Casimir bounds for a Heisenberg magnet on the infinite square bilayer with crossed bonds

Site i has spin sᵢ and spin vector Sᵢ (ħ = 1), for which its name also stands. Letters name the sites of a cell, subscripts give the cell's coordinates, and H is the sum of h over all translations. Enclose the ground-state energy per cell, e₀, for
  (a) h = 2a₀₀·a₁₀ + 2a₀₀·a₀₁ + 2b₀₀·b₁₀ + 2b₀₀·b₀₁ + 2a₀₀·b₁₀ + 2a₁₀·b₀₀ + 2a₀₀·b₀₁ + 2a₀₁·b₀₀ + a₀₀·b₀₀, with all spins 1
  (b) h = 3a₀₀·a₁₀ + 3a₀₀·a₀₁ + 3b₀₀·b₁₀ + 3b₀₀·b₀₁ + 3a₀₀·b₁₀ + 3a₁₀·b₀₀ + 3a₀₀·b₀₁ + 3a₀₁·b₀₀ + 2a₀₀·b₀₀, with all spins 2

(a) Giving each term its own lowest eigenvalue, e₀ ≥ −34. Larger blocks can do better, and the addition of angular momenta solves some of them. Translates of a term count as the same term.

If the spins of two groups of sites add up to p ≥ q, the scalar product of their spin vectors is at least −q(p + 1). Allowing stars (a site with some of its neighbours), write h as the sum of the left sides in
  a₁₁·(a₁₀ + b₁₀ + a₀₁ + b₀₁ + b₁₁ + a₂₁ + b₂₁ + a₁₂ + b₁₂) ≥ −1·10 = −10
  b₁₁·(a₁₀ + b₁₀ + a₀₁ + b₀₁ + a₂₁ + b₂₁ + a₁₂ + b₁₂) ≥ −1·9 = −9
The shared terms add up: 1·2 = 2 for a₀₀·a₀₁, a₀₀·a₁₀, b₀₀·b₀₁, b₀₀·b₁₀; 1 + 1 = 2 for a₀₁·b₀₀, a₁₀·b₀₀, a₀₀·b₁₀, a₀₀·b₀₁. So e₀ ≥ −19.

Over all pairs of a group with total spin S, Σ Sᵢ·Sⱼ = [S(S+1) − Σ sᵢ(sᵢ+1)]/2. Allowing fully connected groups, write h as the sum of the left sides in
  (7/8)a₁₁·(a₁₀ + b₁₀ + a₀₁ + b₀₁ + a₂₁ + b₂₁ + a₁₂ + b₁₂) ≥ −(7/8)·1·9 = −63/8
  (7/8)b₁₁·(a₁₀ + b₁₀ + a₀₁ + b₀₁ + a₂₁ + b₂₁ + a₁₂ + b₁₂) ≥ −63/8
  (1/4)[a₀₀·b₀₀ + a₀₀·a₁₀ + a₀₀·b₁₀ + b₀₀·a₁₀ + b₀₀·b₁₀ + a₁₀·b₁₀] ≥ (1/4)(0 − 4·2)/2 = −1
  (1/4)[a₀₀·b₀₀ + a₀₀·a₀₁ + a₀₀·b₀₁ + b₀₀·a₀₁ + b₀₀·b₀₁ + a₀₁·b₀₁] ≥ −1
Here (7/8)·2 + 1/4 = 2 for a₀₀·a₀₁, a₀₀·a₁₀, b₀₀·b₀₁, b₀₀·b₁₀; 7/8 + 7/8 + 1/4 = 2 for a₀₁·b₀₀, a₁₀·b₀₀, a₀₀·b₁₀, a₀₀·b₀₁; (1/4)·2 + (1/4)·2 = 1 for a₀₀·b₀₀. So e₀ ≥ −71/4 = −17.75. Allowing bipartite blocks (two groups with every bond between them) gains nothing.

For an upper bound, take the state, repeated under the translations (x, y) with x + y even, with
  a₀₀ᶻ = b₁₁ᶻ = −1, a₁₀ᶻ = b₁₀ᶻ = 1
A bond between separate factors of the state gives ⟨Sᵢᶻ⟩⟨Sⱼᶻ⟩. Two cells give e₀ ≤ [2·(−1) + 2·(−1) + 2·(−1) + 2·(−1) + 2·(−1) + 2·(−1) + 2·(−1) + 2·(−1) + (−1)·(−1) + 2·(−1) + 2·(−1) + 2·(−1) + 2·(−1) + 2·(−1) + 2·(−1) + 2·(−1) + 2·(−1) + 1]/2 = −15.

Hence −17.75 ≤ e₀ ≤ −15, a gap of 18% of the trial energy's depth below the spectrum's mean (at 0).

(b) Term by term, e₀ ≥ −156.

Allowing stars, write h as the sum of the left sides in
  (3/2)a₁₁·(a₁₀ + b₁₀ + a₀₁ + b₀₁ + b₁₁ + a₂₁ + b₂₁ + a₁₂ + b₁₂) ≥ −(3/2)·2·19 = −57
  b₁₁·(a₁₀ + b₁₀ + a₀₁ + b₀₁ + a₂₁ + b₂₁ + a₁₂ + b₁₂) ≥ −2·17 = −34
  (1/2)b₁₁·(a₁₀ + b₁₀ + a₀₁ + b₀₁ + a₁₁ + a₂₁ + b₂₁ + a₁₂ + b₁₂) ≥ −(1/2)·2·19 = −19
Here (3/2)·2 = 3 for a₀₀·a₀₁, a₀₀·a₁₀; 3/2 + 1 + 1/2 = 3 for a₀₁·b₀₀, a₁₀·b₀₀, a₀₀·b₁₀, a₀₀·b₀₁; 3/2 + 1/2 = 2 for a₀₀·b₀₀; 1·2 + (1/2)·2 = 3 for b₀₀·b₀₁, b₀₀·b₁₀. So e₀ ≥ −110.

Allowing fully connected groups, write h as the sum of the left sides in
  (5/4)a₁₁·(a₁₀ + b₁₀ + a₀₁ + b₀₁ + a₂₁ + b₂₁ + a₁₂ + b₁₂) ≥ −(5/4)·2·17 = −85/2
  (5/4)b₁₁·(a₁₀ + b₁₀ + a₀₁ + b₀₁ + a₂₁ + b₂₁ + a₁₂ + b₁₂) ≥ −85/2
  (1/2)[a₀₀·b₀₀ + a₀₀·a₁₀ + a₀₀·b₁₀ + b₀₀·a₁₀ + b₀₀·b₁₀ + a₁₀·b₁₀] ≥ (1/2)(0 − 4·6)/2 = −6
  (1/2)[a₀₀·b₀₀ + a₀₀·a₀₁ + a₀₀·b₀₁ + b₀₀·a₀₁ + b₀₀·b₀₁ + a₀₁·b₀₁] ≥ −6
Here (5/4)·2 + 1/2 = 3 for a₀₀·a₀₁, a₀₀·a₁₀, b₀₀·b₀₁, b₀₀·b₁₀; 5/4 + 5/4 + 1/2 = 3 for a₀₁·b₀₀, a₁₀·b₀₀, a₀₀·b₁₀, a₀₀·b₀₁; (1/2)·2 + (1/2)·2 = 2 for a₀₀·b₀₀. So e₀ ≥ −97. Allowing bipartite blocks gains nothing.

For an upper bound, take the state, repeated under the translations (x, y) with x + y even, with
  a₀₀ᶻ = b₀₀ᶻ = −2, a₁₀ᶻ = b₁₀ᶻ = 2
Two cells give e₀ ≤ [3·(−2)·2 + 3·(−2)·2 + 3·(−2)·2 + 3·(−2)·2 + 3·(−2)·2 + 3·(−2)·2 + 3·(−2)·2 + 3·(−2)·2 + 2·(−2)·(−2) + 3·2·(−2) + 3·2·(−2) + 3·2·(−2) + 3·2·(−2) + 3·2·(−2) + 3·2·(−2) + 3·2·(−2) + 3·2·(−2) + 2·2·2]/2 = −88.

Hence −97 ≤ e₀ ≤ −88, a gap of 10% of the trial energy's depth below the spectrum's mean (at 0).